The scattering length of the potential r e^(−r) + 4e^(−3r) in the s wave, bounded by its Born series

In the continuum in three dimensions, H = −∇² + g v(r) (ħ = 1, mass ½), with v(r) = r e^(−r) + 4e^(−3r). At zero energy and ℓ = 0 the radial function R approaches 1 − a/r. How tightly do N Born terms confine a at g = −0.55 and g = 8, and what changes with v multiplied by e^(−r)?

Bounds are rounded outwards (lower ones down, upper ones up), as is the limit on the eigenvalues x, but coefficients in formulas go to the nearest. Percentages, except shares of μ, come from the printed numbers.

Expand r R = Σ(−g)ⁿfₙ from the free solution f₀ = r. Later orders are bounded and solve −fₙ₊₁″ = v fₙ with fₙ₊₁(0) = 0. Then a = m₀g − m₁g² + m₂g³ − …, with mₙ = fₙ₊₁(∞).

v f₀ = r²e^(−r) + 4r e^(−3r)
f₁ = 170/27 − (6 + 4r + r²)e^(−r) − (8/27 + 4r/9)e^(−3r)
m₀ = 170/27 ≈ 6.296296
v f₁ = 170r e^(−r)/27 − (6r + 4r² + r³)e^(−2r) + 680e^(−3r)/27 − (24 + 440r/27 + 40r²/9)e^(−4r) − (32/27 + 16r/9)e^(−6r)
f₂ = 36851/3888 − (340/27 + 170r/27)e^(−r) + (15/4 + 37r/8 + 7r²/4 + r³/4)e^(−2r) − 680e^(−3r)/243 + (913/432 + 35r/27 + 5r²/18)e^(−4r) + (4/81 + 4r/81)e^(−6r)
m₁ = 36851/3888 ≈ 9.478138
m₂ ≈ 15.38852, m₃ ≈ 25.26156, m₄ ≈ 41.55148, m₅ ≈ 68.37219, m₆ ≈ 112.5137

These are moments of a positive measure μ on the eigenvalues x of the Birman–Schwinger kernel K = √v (−∇²)⁻¹ √v, and a = ∫ g dμ/(1 + gx). Here Tr K = 22/9 ≈ 2.4444 and Tr K² = 923/324 ≈ 2.8488, which exceeds each x², so 0 < x < 1/0.59. For g > −0.59, Jensen's inequality for dμ shows that (170g/27)/(1 + 36851g/24480) is below a for repulsion and above it for attraction. For x dμ it gives a ≤ 170g/27 − (36851g²/3888)/(1 + 1.62358g). For (1 − 0.59x)dμ, whose mean is (m₁ − 0.59m₂)/(m₀ − 0.59m₁) ≈ 0.566476, it gives a ≥ 1.05770g/(1 + 0.566476g) + 5.23860g/(1 + 100g/59). With m₀m₂ − m₁² ≈ 7.0556, m₀m₃ − m₁m₂ ≈ 13.200 and m₁m₃ − m₂² ≈ 2.6259, the two-point Gauss rule sharpens the first formula to (170g/27 + 2.30107g²)/(1 + 1.87082g + 0.372176g²). Decimals are shown rounded, while these formulas, the Born sums and the bounds use unrounded ones. The tables use such rules for N moments, fixing nodes at the ends of the range as needed (Radau, Lobatto), and gaps are relative to a as found by direct integration.

At g = −0.55 the sector has no bound state, since 0.55 < 0.59:
N | Born sum | lower | upper | gap
1 | −3.463 | −51.1 | −3.4 | 144%
2 | −6.330 | −45.8 | −20.1 | 77%
3 | −8.890 | −43.4 | −30.2 | 40%
4 | −11.20 | −40.8 | −33.08 | 23%
5 | −13.29 | −34.8 | −33.2266 | 4.7%
6 | −15.19 | −33.35 | −33.23569 | 0.34%
7 | −16.90 | −33.2389 | −33.2359121 | 0.0090%
Direct integration (uncertified) gives −33.2359191, so the four-term sum misses by 66% and the Gauss rule by 0.47%.

At g = 8 the series diverges, its radius being below m₀/m₁ ≈ 0.6643:
N | Born sum | lower | upper | gap
1 | 50.37 | 3.45 | 50.4 | 906%
2 | −556.2 | 3.86 | 8.71 | 94%
3 | 7323 | 4.40 | 7.01 | 50%
4 | −96150 | 4.96 | 6.49 | 30%
5 | 1265000 | 4.99 | 5.30 | 6.0%
6 | −1.666×10⁷ | 5.163 | 5.29 | 2.5%
7 | 2.193×10⁸ | 5.164 | 5.1849 | 0.40%
Direct integration (uncertified) gives 5.1798, so the upper bound has 86% of the slack at N = 4.

With v multiplied by e^(−r):
v f₀ = r²e^(−2r) + 4r e^(−4r)
f₁ = 1/2 − (3/8 + r/2 + r²/4)e^(−2r) − (1/8 + r/4)e^(−4r)
m₀ = 1/2 = 0.5
v f₁ = r e^(−2r)/2 + (2 − 3r/8 − r²/2 − r³/4)e^(−4r) − (3/2 + 17r/8 + 5r²/4)e^(−6r) − (1/2 + r)e^(−8r)
f₂ = 1961/13824 − (1/8 + r/8)e^(−2r) − (49/512 − 37r/512 − 7r²/128 − r³/64)e^(−4r) + (29/432 + 71r/864 + 5r²/144)e^(−6r) + (3/256 + r/64)e^(−8r)
m₁ = 1961/13824 ≈ 0.1418547
m₂ = 3499889/77760000, m₃ ≈ 0.01456337
Now Tr K = 1/2 = 0.5 and Tr K² = 779/6912 ≈ 0.11270, so 0 < x < 1/2.9. For g > −2.9, 0.140831g/(1 + 0.127837g) + 0.359169g/(1 + 10g/29) ≤ a ≤ g/2 − (1961g²/13824)/(1 + 0.317288g). At g = −0.55 that is −0.327092 ≤ a ≤ −0.326982, around the integrated −0.32702204, a gap of 0.034% instead of 40%. The Gauss rule (g/2 + 0.0464512g²)/(1 + 0.376612g + 0.0168307g²) gives a ≤ −0.32702169. Numerically, the largest x is 1/3.074 instead of 1/0.6077, and its share of μ 85% instead of 90%.